Ground-state bootstrap of a Kerr oscillator and one linear mode with one-photon driving

Bosonic modes a and b have, with no cut-off on the number of quanta,
  H = a†²a² − 3a†a − 0.25(a† + a) + 2b†b − 0.25(a†b + b†a).
Bound its lowest eigenvalue E₀ on both sides.

Bounds, including derived ones, are rounded outwards (lower ones down, upper ones up). Widths and growth factors come from the printed numbers.

Means are taken in a ground state, averaged over complex conjugation, so they are real. The equations of motion are
  [a, H] = 2a†a² − 3a − 0.25b − 0.25
  [b, H] = −0.25a + 2b
Stationarity, ⟨[O, H]⟩ = 0, gives
  O = a: 2⟨a†a²⟩ − 3⟨a⟩ − 0.25⟨b⟩ − 0.25 = 0
  O = b: −0.25⟨a⟩ + 2⟨b⟩ = 0
  O = a²: 4⟨a†a³⟩ − 4⟨a²⟩ − 0.5⟨ab⟩ − 0.5⟨a⟩ = 0
  O = a†b: −2⟨a†b†a²⟩ − 0.25⟨a†a⟩ + 5⟨b†a⟩ + 0.25⟨b†b⟩ + 0.25⟨b⟩ = 0
  O = ab: 2⟨a†a²b⟩ − 0.25⟨a²⟩ − ⟨ab⟩ − 0.25⟨b²⟩ − 0.25⟨b⟩ = 0
No operator lowers the ground energy, so ⟨O†[H, O]⟩ ≥ 0:
  O = a: −2⟨a†²a²⟩ + 3⟨a†a⟩ + 0.25⟨b†a⟩ + 0.25⟨a⟩ ≥ 0
  O = a†: 2⟨a†²a²⟩ + ⟨a†a⟩ − 0.25⟨b†a⟩ − 0.25⟨a⟩ − 3 ≥ 0
  O = b: 0.25⟨b†a⟩ − 2⟨b†b⟩ ≥ 0
  O = b†: −0.25⟨b†a⟩ + 2⟨b†b⟩ + 2 ≥ 0
  O = a†a: 0.25⟨b†a⟩ + 0.25⟨a⟩ ≥ 0
  O = a†b: 2⟨a†²b†a²b⟩ + 0.25⟨a†b†a²⟩ − ⟨a†b†ab⟩ − 0.25⟨b†²ab⟩ − 0.25⟨b†ab⟩ + 0.25⟨b†a⟩ − 5⟨b†b⟩ ≥ 0

For a short certificate, H equals −4.42 + v†Gv, where the positive pivots of G's Gaussian elimination show that it is a sum of squares:
  v = (b, a†a, b†, a, a†, 1), G = [1.991142, −0.0766, 0, −0.2391, −0.01361, 0.1616; −0.0766, 1, 0.0766, 0.1591, −0.1591, −2.063; 0, 0.0766, 0.008858, 0.01361, −0.0109, −0.1616; −0.2391, 0.1591, 0.01361, 0.08342, 0, −0.3812; −0.01361, −0.1591, −0.0109, 0, 0.04258, 0.2903; 0.1616, −2.063, −0.1616, −0.3812, 0.2903, 4.368562], pivots ≈ 2.0, 1.0, 0.0030, 0.031, 0.0014, 0.025
So E₀ ≥ −4.42.

By themselves, squares O†O with O above weight 2 add nothing, since their leading terms can't cancel. They count in the rows that impose both ⟨O†O⟩ ≥ 0 and ⟨O†[H, O]⟩ ≥ 0. The weights are 1 for a and 2 for b. The table has the least and greatest ⟨H⟩ that the constraints allow, for all O up to a weight, from exactly checked semidefinite duals. The width between them is relative to 1.38, the best upper bound's gain over the best coherent state, whose energy is about −2.923.

constraints | free moments | lower | upper | width | seconds
squares only | 16 | −4.331 | none | — | 0.02
both, weight 2 | 14 | −4.331 | −1.98 | 1.7 | 0.05
both, weight 3 | 33 | −4.30575 | −4.220 | 0.062 | 0.1
both, weight 4 | 60 | −4.30523106 | −4.30523100 | 4.3×10⁻⁸ | 0.9

A trial state with 30 oscillator states a mode gives E₀ ≤ −4.30523105. With constraints left out at weight 3, each bound's distance from the opposite end of the best interval, [−4.30523106, −4.30523105], grows by the factor in brackets:

restriction | lower | upper
O above weight 2 only annihilates | −4.319 (×27) | −2.14 (×25)
O above weight 2 has at most one creation operator | −4.3070 (×3.4) | −2.81 (×18)
no O above weight 2 mixes modes | −4.3122 (×13) | −4.18 (×1.5)
⟨O†[H, O]⟩ ≥ 0 only to weight 2, stationarity kept | −4.3140 (×17) | −2.29 (×24)
⟨O†O⟩ only to weight 2 | −4.3145 (×18) | −4.20 (×1.2)

With ⟨H⟩ at most the trial state's energy, the constraints bound other means, beside uncertified values.

mean of | certified at weight 3 | an optimum with squares only
a†a | [2.044, 2.070] | 2.06
b†b | [0.01939, 0.02026] | 0.027
a†²a² | [2.329, 2.410] | 2.36
a† + a | [1.763, 1.809] | 1.80
a†² + a² | [0.729, 0.740] | 0.45
a†b + b†a | [0.384, 0.396] | 0.47
a†b† + ab | [0.1232, 0.1266] | 0.13
a†b†ab | [0.027, 0.127] | not fixed

The best coherent state, rounded to a = 1.3 and b = 0.2, gives E₀ ≤ −2.913. On the Fock states |1, 0⟩, |1, 1⟩, |2, 0⟩, |2, 1⟩, |3, 0⟩,
  H = [−3, 0, −0.25√2, 0, 0; 0, −1, −0.25√2, −0.25√2, 0; −0.25√2, −0.25√2, −4, 0, −0.25√3; 0, −0.25√2, 0, −2, −0.25√3; 0, 0, −0.25√3, −0.25√3, −3],
and the vector (0.27, 0.12, 1, 0.09, 0.36) gives E₀ ≤ −4.294. The ratio ⟨a†²a²⟩/⟨a†a⟩² is in [0.543, 0.577], so the number distribution is narrower than Poisson's.